Choosing moments to bound the energy of a C₁₀H₁₀ non-Kekulé diradical with one pentagon in the Hubbard model

The molecule is C₁₀H₁₀, with the SMILES [CH2]C([CH2])=CC=C1C=CC=C1. Its 10 carbons, numbered in that order, have one π orbital each, and the 10 bonds are 1–2–3, 4–5–…–10, 2–4 and 6–10. The Hamiltonian is H = −t Σ hᵢⱼ + U Σ nᵢ↑nᵢ↓, where hᵢⱼ = Σσ (c†ᵢσ cⱼσ + h.c.) hops along a bond. Here t = 1 and U = 3, so energies are in units of t.

E₀ is the lowest energy of this finite lattice model with 10 π electrons. Which of 10 families of constraints raise a lower bound on it most cheaply?

Bounds are rounded outwards (lower ones down, upper ones up), and in the table of candidates, shares between 1.5% and 2% are rounded down. Unless stated otherwise, gaps and percentages come from the printed numbers.

The Hückel levels are −2.182, −1.814, −1.114, −0.618, −0.358, 0, 0.731, 1.618, 1.693 and 2.044, so 10 free electrons close a shell below a gap of 0.358, at a total of −12.17. With the interaction, the best determinant found, with Sᶻ = 1, gives E₀ ≤ −5.505, and a Lanczos vector of spin 1 over 63,504 determinants gives E₀ ≤ −6.444. Their difference, 0.939, serves as the correlation energy.

A ground state makes the matrix ⟨A†B⟩ positive semidefinite for A, B in any list of operators, and has ⟨A†(Σnᵢ − 10)⟩ = 0, so the least ⟨H⟩ under these conditions is a lower bound. The first list has 1, cᵢσ, nᵢ, nᵢ↑nᵢ↓, cᵢ↑cᵢ↓, the spins Sᵢ and their adjoints. Averaging over spin rotations and the four permutations of the atoms that preserve H leaves 186 unknown moments, and the bound is −11.687. No state has the optimal moments found. They make atom 2 empty, single and double with probabilities p₀ = 0.000, p₁ = 1.000 and p₂ = 0.000, for which Cauchy–Schwarz limits √(⟨h₁₂⟩² + ⟨h₂₃⟩² + ⟨h₂₄⟩²) to √(8p₁)(√p₀ + √p₂) = 0.00, yet they have √(1.259² + 1.259² + 0.876²) = 1.98.

At atom 2 the equations of motion are
  [c₂↑, H] = −c₁↑ − c₃↑ − c₄↑ + 3n₂↓c₂↑,
  [n₂↓c₂↑, H] = 3n₂↓c₂↑ − (n₂↓c₁↑ − S⁻₂c₁↓ + c†₁↓c₂↑c₂↓) − (n₂↓c₃↑ − S⁻₂c₃↓ + c†₃↓c₂↑c₂↓) − (n₂↓c₄↑ − S⁻₂c₄↓ + c†₄↓c₂↑c₂↓).
They suggest some of these 10 candidates, each taken together with adjoints, spin-rotated images and i ↔ j:
- Hubbard operators: nᵢ↓cᵢ↑ on the 10 atoms
- spin-flip hops: c†ᵢ↑cⱼ↓ on the 10 bonds
- singlet pairs: cᵢ↑cⱼ↓ − cᵢ↓cⱼ↑ on the 10 bonds
- spin-dressed electrons: Sᶻᵢcⱼ↑ + S⁻ᵢcⱼ↓ on the 10 bonds
- charge-dressed electrons: nᵢcⱼ↑ on the 10 bonds
- pair-dressed holes: c†ⱼ↓cᵢ↑cᵢ↓ on the 10 bonds
- spin twists: Sᵢ×Sⱼ on the 10 bonds
- distant charge dressings: nᵢcₖ↑ on the 12 pairs i, k two bonds apart
- three-site density matrices: ρ ⪰ 0 on the 12 connected triples
- stationarity conditions: ⟨[H, A†B]⟩ = 0, true of any eigenstate, for A and B of the form cᵢ↑ or nᵢ↓cᵢ↑

Each round tries every candidate left. The table gives the share of the remaining gap that it closes, and in brackets the moments that it adds. Of those that close at least 2% and a third of the round's largest share, the best per added moment is kept. A row ends when its family is kept. We stop after six rounds. Figures for sets whose bounds aren't printed use unrounded values.

candidate | round 1 | round 2 | round 3 | round 4 | round 5 | round 6
Hubbard operators | 80% (72)
spin-flip hops | <0.1% (100) | 0% (87) | 6% (73) | 4% (98) | 2% (82) | 2% (82)
singlet pairs | 48% (79) | 0% (66) | 0% (66) | 0% (66) | 3% (44) | 1% (44)
spin-dressed electrons | 0% (180) | 56% (237)
charge-dressed electrons | 55% (180) | 14% (237) | 4% (359) | 3% (359) | 8% (273) | 4% (389)
pair-dressed holes | 46% (167) | 7% (231) | 2% (353) | 1.6% (353) | 12% (273)
spin twists | 0% (21) | 0% (21) | 8% (21)
distant charge dressings | 2% (216) | 7% (275) | 2% (448) | 1.7% (448) | 5% (392) | 6% (529)
three-site density matrices | 69% (534) | 29% (492) | 24% (412) | 18% (404)
stationarity conditions | 0% (91) | <0.1% (64) | 1% (64) | 1% (64) | 3% (48) | 3% (48)

round | added | moments | largest block | seconds for the kept set | E₀ ≥ | gap/correlation energy
1 | Hubbard operators | 258 | 14 | 0.1 | −7.499 | 112%
2 | spin-dressed electrons | 495 | 27 | 0.4 | −6.909 | 50%
3 | spin twists | 516 | 27 | 0.5 | −6.870 | 45%
4 | three-site density matrices | 920 | 27 | 1.7 | −6.792 | 37%
5 | pair-dressed holes | 1193 | 40 | 3.4 | −6.750 | 33%
6 | stationarity conditions | 1241 | 40 | 3.6 | −6.742 | 32%

The spin-dressed electrons work together with the Hubbard operators: they raise the bound by under 0.001 in round 1, but by 0.590 in round 2. Once the Hubbard operators are in, the gain from three-site density matrices falls from 3.634 to 0.309. Leaving one family out of the final set multiplies its gap by 1.82 (Hubbard operators), 1.95 (spin-dressed electrons), 1.01 (spin twists), 1.38 (three-site density matrices), 1.13 (pair-dressed holes) and 1.03 (stationarity conditions).

Here are some uncertified moments of the optima found, beside the symmetry-averaged trial state's. Spin correlations are left out where the energy needn't fix them yet.

moment | round 1 | round 2 | round 6 | trial state
⟨n₁⟩ | 1.000 | 0.989 | 0.996 | 0.995
⟨n₂⟩ | 0.998 | 0.983 | 0.993 | 0.993
⟨n₄⟩ | 1.000 | 0.995 | 0.990 | 0.979
⟨n₅⟩ | 0.987 | 0.983 | 0.974 | 0.963
⟨n₆⟩ | 1.009 | 1.010 | 1.004 | 0.977
⟨n₁↑n₁↓⟩ | 0.056 | 0.061 | 0.070 | 0.071
⟨n₂↑n₂↓⟩ | 0.144 | 0.134 | 0.147 | 0.150
⟨n₄↑n₄↓⟩ | 0.102 | 0.113 | 0.117 | 0.113
⟨n₅↑n₅↓⟩ | 0.106 | 0.115 | 0.118 | 0.124
⟨n₆↑n₆↓⟩ | 0.131 | 0.144 | 0.144 | 0.134
⟨h₁₂⟩ | 1.115 | 1.058 | 1.051 | 1.055
⟨h₂₄⟩ | 0.869 | 0.857 | 0.849 | 0.842
⟨h₄₅⟩ | 1.231 | 1.227 | 1.234 | 1.139
⟨h₅₆⟩ | 0.964 | 0.982 | 0.986 | 1.105
⟨h₆₇⟩ | 0.953 | 0.898 | 0.897 | 0.742
⟨S₁·S₂⟩ | – | −0.323 | −0.289 | −0.285
⟨S₂·S₄⟩ | – | −0.239 | −0.176 | −0.167
⟨S₄·S₅⟩ | – | −0.388 | −0.361 | −0.297
⟨S₅·S₆⟩ | – | −0.264 | −0.236 | −0.267

The mean occupations per one-electron orbital, each rounded on its own, are:

level | round 1 | round 2 | round 6 | trial state
−2.182 | 1.939 | 1.940 | 1.929 | 1.903
−1.814 | 1.921 | 1.894 | 1.893 | 1.881
−1.114 | 1.805 | 1.796 | 1.809 | 1.791
−0.618 | 1.508 | 1.522 | 1.515 | 1.789
−0.358 | 1.335 | 1.278 | 1.255 | 0.993
0.000 | 0.998 | 0.968 | 0.993 | 1.000
0.731 | 0.280 | 0.244 | 0.246 | 0.270
1.618 | 0.077 | 0.141 | 0.143 | 0.139
1.693 | 0.080 | 0.116 | 0.121 | 0.132
2.044 | 0.057 | 0.100 | 0.096 | 0.103

With the multipliers checked in interval arithmetic, the families kept give −6.742 ≤ E₀ ≤ −6.444. For other values of U, here is the bracket with the first list and Hubbard operators, and the share of it that one more family closes.

U | 1 | 2 | 4 | 8 | 16
E₀ ≤ | −9.701 | −7.865 | −5.364 | −3.062 | −1.595
E₀ ≥ | −10.074 | −8.632 | −6.579 | −4.257 | −2.381
spin-flip hops | 0% | 0% | 0% | 0% | 0%
singlet pairs | 0% | 0% | 0% | 0% | 0%
spin-dressed electrons | 64% | 59% | 55% | 57% | 61%
charge-dressed electrons | 15% | 12% | 15% | 17% | 15%
pair-dressed holes | 7% | 6% | 6% | 5% | 2%
spin twists | 0% | 0% | 0% | 0% | 0%
distant charge dressings | 18% | 10% | 5% | 1% | 0.3%
three-site density matrices | 36% | 30% | 30% | 38% | 46%
stationarity conditions | 0.2% | <0.1% | 0% | 0% | 0%